Extended Bose–Hubbard model on the body-centred tetragonal lattice at filling 1/3

Each site of the infinite body-centred tetragonal lattice (square layers, each site above the centre of a square) holds any number of bosons, n = b†b. A site has 4 in-plane bonds and 8 interlayer bonds.
H = −Σ_in-plane K_ij − ½ Σ_interlayer K_ij + Σ_in-plane n_i n_j + ½ Σ_interlayer n_i n_j + Σ u_i, with K_ij = b_i†b_j + h.c. and u = 4n(n − 1).
Bound e, the lowest energy per site at mean density ⟨n⟩ = 1/3.

Bounds and percentage ranges are rounded outwards (lower ends down, upper ends up). Gaps and other percentages come from the printed numbers.

Anderson's bound writes H as a sum of overlapping cluster Hamiltonians h, each at least its lowest level. A chemical potential handles the density: replacing u by v = u + 8n shifts e by 8/3. Each h conserves N = Σ n, so small N can be diagonalized (levels at or near the minimum are rounded down, to certified floors). For the tail of large N, h is bounded by a sum of one-site floors, since ±K_ij ≤ n_i + n_j, and n_i n_j ≥ 0.
An in-plane bond has h = −K₁₂ + n₁n₂ + (1/8)(v₁ + v₂). On |1, 1⟩, |2, 0⟩ (symmetrized) it is [3, −2; −2, 3]. For N = 0…2 the lowest levels are 0, −0.0001, 1. For whole n the floor is 0.5n² − 0.5n ≥ 0 on each end, so h ≥ 0 for all N.
An interlayer bond has 1/2 times the h of an in-plane bond.
So e ≥ −8/3 + 2 × (−0.0001) + 4 × (−0.0001) ≥ −2.668.

For the star of bonds around a site, let h be 0.31u + 2.39n at the centre, plus the mean of 0.26u + 1.18n − 2K + 2n n_centre over its 4 in-plane neighbours, plus the mean of 0.43u + 1.06n − 2K + 2n n_centre over its 8 interlayer neighbours. For N = 0…7 the lowest levels are 0, −0.323, −0.49, −0.5594, −0.5601, −0.506, −0.406, −0.265, and none is below −0.084 from there to N = 22. For whole n the floor is 1.24n² − 2.85n ≥ 0.3n − 1.91 on the centre, 0.26n² − 0.465n ≥ 0.3n − 0.505 on each of 4 tips and 0.215n² − 0.3325n ≥ 0.3n − 0.4175 on each of 8 tips, so h ≥ 0.3N − 7.27, which is at least −0.37 from N = 23 on. The stars add up to H with u replaced by u + 4.63n, so e ≥ −463/300 − 0.5601 ≥ −2.104.

Trial states bound e from above. The best Gutzwiller product of one-site states that was found has probabilities P(0), P(1), … ≈ 0.693, 0.282, 0.024, 0.001, <0.001, … with |⟨b⟩| = 0.57. From its unrounded amplitudes, on-site energy 0.2159, neighbours' interaction 0.4444 and hopping −2.5748 give e ≤ −1.914. Products of clusters of 2 sites, holding 1/4 of the in-plane bonds, give −1.920. Those of 3 sites, holding 1/3 of the in-plane bonds, give −1.922. Those of 4 sites, holding 1/2 of the in-plane bonds, give −1.927.

In the table, a cluster's bonds first have equal weights within a class, each with its share of its ends. Then each u, n, K_ij and n_i n_j gets its own weight. The chemical potential is optimized for every entry. Sectors up to the listed N are certified one by one, on symmetric states, which hold the lowest level by Perron–Frobenius. A 4-clique is four mutually bonded sites. An asterisk means that the tail's floor is reached, so a higher N could do better. Gaps from the reweighted bounds to −1.927 are relative to T = 2.57, the size of the hopping energy in the cluster product.
clusters | sites | N ≤ | states in the largest sector | e ≥ (equal) | e ≥ (reweighted) | gap | seconds
bonds | 2, 2 | 24 | 13 | −2.667 | −2.667 | 29% | 0.1
triangles | 3 | 4 | 9 | −2.667 | −2.667 | 29% | 0.04
4-cliques | 4 | 6 | 16 | −2.359 | −2.359 | 17% | 0.05
stars | 13 | 21 | 63298 | −2.219* | −2.104* | 6.9% | 33

For the stars, leaving the weights of n or of u unoptimized gives −2.106 or −2.200. With all weights free, also making equivalent sites agree on every P(n) up to n = 4 gives −2.101. Thus −2.101 ≤ e ≤ −1.927, and the Gutzwiller bound is too high by 0.50% to 7.3% of T.

With the hopping scaled by s, using reweighted 4-cliques:
s | e ≥ | Gutzwiller e ≤ | its largest |⟨b⟩|
1/4 | −0.409 | −0.063 | 0.53
1/2 | −1.046 | −0.652 | 0.55
3/4 | −1.700 | −1.275 | 0.56
5/4 | −3.021 | −2.561 | 0.57
3/2 | −3.685 | −3.213 | 0.57
2 | −5.014 | −4.527 | 0.57
As e is concave in s, the true hopping energy at s = 1 is at least (−5.014 + 1.927)/1 = −3.087 and at most (−1.927 + 0.409)/0.75 = −2.024.